Concavity between exact solutions for a sextic potential in three dimensions

(a) A particle in three dimensions has H = −∇² + V with V = r⁶ − 4r⁴ − 2r² (ħ²/2m = 1). E₀ is its lowest energy. Enclose E₀ using nearby potentials whose lowest states are known in closed form.
(b) As in (a), with V = 9r⁶/4 − 6r⁴ − 5r².
(c) As in (a), with V = 4r⁶ − 8r⁴ − 8r².

Bounds, including those on roots, are rounded outwards (lower ones down, upper ones up). Gaps and percentages come from the rounded numbers as printed.

(a) The ground state has no node, so work among radial states. Here ∇²ψ = ψ″ + 2ψ′/r, with weight r².

Let λ be the coefficient of r² in V, here −2. The lowest level E(λ) is a minimum of linear functions, so it is concave. With φ = e^(r² − r⁴/4),
  Hφ = [(λ + 1)r² − 6]φ
  H(r²φ) = [(λ + 5)r⁴ − 14r² − 6]φ
  H(r⁴φ) = [(λ + 9)r⁶ − 22r⁴ − 20r²]φ
At λ = −4N − 1, H keeps polynomials of degree N in r², times φ. The N + 1 eigenfunctions so found have at most N nodes, so they are the lowest.

N = 0, λ = −1: E = −6.

N = 1, λ = −5: the matrix [[−6, −6], [−4, −14]] has the characteristic polynomial E² + 20E + 60, with lowest root −10 − 2√10, between −16.3246 and −16.3245.

N = 2, λ = −9: the matrix [[−6, −6, 0], [−8, −14, −20], [0, −4, −22]] has the characteristic polynomial E³ + 42E² + 396E + 312, with lowest root between −28.4804 and −28.4803.

The chord from N = 0 to 1 lies under the curve, so E₀ ≥ (3/4)(−6) + (1/4)(−16.3246) ≥ −8.5812. The chord from N = 2 to 1, continued, lies over it: E₀ ≤ (7/4)(−16.3245) − (3/4)(−28.4804) ≤ −7.2075.

A trial state does better. Take ψ = φ = r⁶ e^(−3r²/2), so that ψ′/φ = 6/r − 3r. Averaging over the normalized φ², ⟨rⁿ⁺²⟩/⟨rⁿ⟩ = (n + 15)/6, so ⟨1/r²⟩ = 6/13, ⟨r²⟩ = 5/2, ⟨r⁴⟩ = 85/12 and ⟨r⁶⟩ = 1615/72. Then
  kinetic = ⟨9r² − 36 + 36/r²⟩ = 45/2 − 36 + 216/13 = 81/26
  potential = ⟨r⁶ − 4r⁴ − 2r²⟩ = 1615/72 − 85/3 − 5 = −785/72
and E₀ ≤ 81/26 − 785/72 = −7289/936 < −7.7873.

So −8.5812 ≤ E₀ ≤ −7.7873, a gap of 12% of the zero-point energy (6.68). Numerically (uncertified) E₀ ≈ −8.37312. On the same scale the lower bound misses it by 3.1%, and the upper bounds −7.2075 and −7.7873 by 17% and 8.8%.

(b) Let λ be the coefficient of r² in V, here −5. With φ = e^(r² − 3r⁴/8),
  Hφ = [(λ + 7/2)r² − 6]φ
  H(r²φ) = [(λ + 19/2)r⁴ − 14r² − 6]φ
  H(r⁴φ) = [(λ + 31/2)r⁶ − 22r⁴ − 20r²]φ
At λ = −6N − 7/2, H keeps polynomials of degree N in r², times φ.

N = 0, λ = −7/2: E = −6.

N = 1, λ = −19/2: the matrix [[−6, −6], [−6, −14]] has the characteristic polynomial E² + 20E + 48, with lowest root −10 − 2√13, between −17.2112 and −17.2111.

N = 2, λ = −31/2: the matrix [[−6, −6, 0], [−12, −14, −20], [0, −6, −22]] has the characteristic polynomial E³ + 42E² + 332E − 456, with lowest root between −30.703 and −30.7029.

The chord from N = 0 to 1 lies under the curve, so E₀ ≥ (3/4)(−6) + (1/4)(−17.2112) ≥ −8.8028. The chord from N = 2 to 1, continued, lies over it: E₀ ≤ (7/4)(−17.2111) − (3/4)(−30.703) ≤ −7.0921.

A trial state does better. Take ψ = φ = r⁴ e^(−3r²/2), so that ψ′/φ = 4/r − 3r. Averaging over the normalized φ², ⟨rⁿ⁺²⟩/⟨rⁿ⟩ = (n + 11)/6, so ⟨1/r²⟩ = 2/3, ⟨r²⟩ = 11/6, ⟨r⁴⟩ = 143/36 and ⟨r⁶⟩ = 715/72. Then
  kinetic = ⟨9r² − 24 + 16/r²⟩ = 33/2 − 24 + 32/3 = 19/6
  potential = ⟨9r⁶/4 − 6r⁴ − 5r²⟩ = 715/32 − 143/6 − 55/6 = −341/32
and E₀ ≤ 19/6 − 341/32 = −719/96 < −7.4895.

So −8.8028 ≤ E₀ ≤ −7.4895, a gap of 17% of the zero-point energy (7.58). Numerically (uncertified) E₀ ≈ −8.54670. On the same scale the lower bound misses it by 3.4%, and the upper bounds −7.0921 and −7.4895 by 19% and 14%.

(c) Let λ be the coefficient of r² in V, here −8. With φ = e^(r² − r⁴/2),
  Hφ = [(λ + 6)r² − 6]φ
  H(r²φ) = [(λ + 14)r⁴ − 14r² − 6]φ
  H(r⁴φ) = [(λ + 22)r⁶ − 22r⁴ − 20r²]φ
At λ = −8N − 6, H keeps polynomials of degree N in r², times φ.

N = 0, λ = −6: E = −6.

N = 1, λ = −14: the matrix [[−6, −6], [−8, −14]] has the characteristic polynomial (E + 2)(E + 18), with lowest root −18.

N = 2, λ = −22: the matrix [[−6, −6, 0], [−16, −14, −20], [0, −8, −22]] has the characteristic polynomial E³ + 42E² + 268E − 1224, with lowest root between −32.6405 and −32.6404.

The chord from N = 0 to 1 lies under the curve, so E₀ ≥ (3/4)(−6) + (1/4)(−18) ≥ −9. The chord from N = 2 to 1, continued, lies over it: E₀ ≤ (7/4)(−18) − (3/4)(−32.6405) ≤ −7.0196.

A trial state does better. Take ψ = φ = r⁴ e^(−2r²), so that ψ′/φ = 4/r − 4r. Averaging over the normalized φ², ⟨rⁿ⁺²⟩/⟨rⁿ⟩ = (n + 11)/8, so ⟨1/r²⟩ = 8/9, ⟨r²⟩ = 11/8, ⟨r⁴⟩ = 143/64 and ⟨r⁶⟩ = 2145/512. Then
  kinetic = ⟨16r² − 32 + 16/r²⟩ = 22 − 32 + 128/9 = 38/9
  potential = ⟨4r⁶ − 8r⁴ − 8r²⟩ = 2145/128 − 143/8 − 11 = −1551/128
and E₀ ≤ 38/9 − 1551/128 = −9095/1152 < −7.8949.

So −9.0000 ≤ E₀ ≤ −7.8949, a gap of 13% of the zero-point energy (8.37). Numerically (uncertified) E₀ ≈ −8.70771. On the same scale the lower bound misses it by 3.5%, and the upper bounds −7.0196 and −7.8949 by 20% and 9.7%.